The bottom of a frustrated band on an infinite decorated chain of three sites per cell

The operator cᵢ† puts a particle on site i. H is the sum of h over all shifts of the site numbers by multiples of 3. Enclose the lowest one-particle energy E₀ for
  (a) h = (−c₁†c₂ + c₁†c₃ + c₁†c₄ + c₃†c₄ + h.c.) − c₂†c₂
  (b) h = (−c₁†c₂ − c₁†c₃ + c₁†c₄ − 2c₃†c₄ + h.c.) + c₁†c₁ − c₂†c₂ + c₃†c₃
  (c) h = (c₁†c₂ + 2c₁†c₃ + c₁†c₄ + 2c₃†c₄ + h.c.) − c₁†c₁ + 2c₂†c₂ + c₃†c₃
  (d) h = (−c₁†c₂ − c₁†c₃ + c₁†c₄ − c₃†c₄ + h.c.) + c₁†c₁ + c₂†c₂

Bounds are rounded outwards (lower ones down, upper ones up). Percentages come from the rounded numbers as printed.

(a) For amplitudes that gain a phase z = exp(ik) per cell, H becomes
  [z + z⁻¹, −1, 1 + z⁻¹]
  [−1, −1, 0]
  [1 + z, 0, 0]
Making every hopping negative can only lower E₀, as replacing ψ by |ψ| shows. The least ratio Hψ/ψ of any positive ψ is then a lower bound (Barta). With all hoppings negative and z = 1, (7, 3, 4) goes to (−25, −10, −14), so E₀ ≥ −25/7 ≥ −3.58.

With the true signs, and x = cos k in [−1, 1], the leading minors of H + 2.7 are
  2x + 2.7 ≥ 0.7, least at x = −1
  3.4x + 3.59 ≥ 0.19, least at x = −1
  5.78x + 6.293 ≥ 0.513, least at x = −1
The last is never negative and the others are positive, so by Sylvester's criterion E₀ ≥ −2.7. But det(H + 2.6) = 5.12x + 5.016 is −0.104 at x = −1, so a level lies below −2.6.

Hence −2.7 ≤ E₀ ≤ −2.6, a gap of 4.4% of the upper bound's depth below the spectrum's mean (at −1/3). Numerically (uncertified) E₀ ≈ −2.6180, so the lower bound has 82% of the slack.

(b) Now H(z) is
  [1 + z + z⁻¹, −1, −1 − 2z⁻¹]
  [−1, −1, 0]
  [−1 − 2z, 0, 1]
With all hoppings negative and z = 1, (6, 3, 4) goes to (−21, −9, −14), so E₀ ≥ −7/2 = −3.5.

With the true signs, the leading minors of H + 2.2 are
  2x + 3.2 ≥ 1.2, least at x = −1
  2.4x + 2.84 ≥ 0.44, least at x = −1
  2.88x + 3.088 ≥ 0.208, least at x = −1
So E₀ ≥ −2.2. But det(H + 2.1) = 2.42x + 1.971 is −0.449 at x = −1, so a level lies below −2.1.

Hence −2.2 ≤ E₀ ≤ −2.1, a gap of 4.1% of the upper bound's depth below the spectrum's mean (at 1/3). Numerically E₀ ≈ −2.1701, so the upper bound has 70% of the slack.

(c) Now H(z) is
  [−1 + z + z⁻¹, 1, 2 + 2z⁻¹]
  [1, 2, 0]
  [2 + 2z, 0, 1]
With all hoppings negative and z = 1, (5, 1, 3) goes to (−28, −3, −17), so E₀ ≥ −17/3 ≥ −5.67.

With the true signs, the leading minors of H + 3.2 are
  2x + 2.2 ≥ 0.2, least at x = −1
  10.4x + 10.44 ≥ 0.04, least at x = −1
  2.08x + 2.248 ≥ 0.168, least at x = −1
So E₀ ≥ −3.2. But det(H + 3.1) = 1.02x − 0.989 is −2.009 at x = −1, so a level lies below −3.1.

Hence −3.2 ≤ E₀ ≤ −3.1, a gap of 2.7% of the upper bound's depth below the spectrum's mean (at 2/3). Numerically E₀ ≈ −3.1926, so the upper bound has 93% of the slack.

(d) Now H(z) is
  [1 + z + z⁻¹, −1, −1 − z⁻¹]
  [−1, 1, 0]
  [−1 − z, 0, 0]
With all hoppings negative and z = 1, (7, 2, 5) goes to (−19, −5, −14), so E₀ ≥ −14/5 = −2.8.

With the true signs, the leading minors of H + 1.5 are
  2x + 2.5 ≥ 0.5, least at x = −1
  5x + 5.25 ≥ 0.25, least at x = −1
  2.5x + 2.875 ≥ 0.375, least at x = −1
So E₀ ≥ −1.5. But det(H + 1.4) = 1.92x + 1.864 is −0.056 at x = −1, so a level lies below −1.4.

Hence −1.5 ≤ E₀ ≤ −1.4, a gap of 4.8% of the upper bound's depth below the spectrum's mean (at 2/3). Numerically E₀ ≈ −1.4142, so the lower bound has 86% of the slack.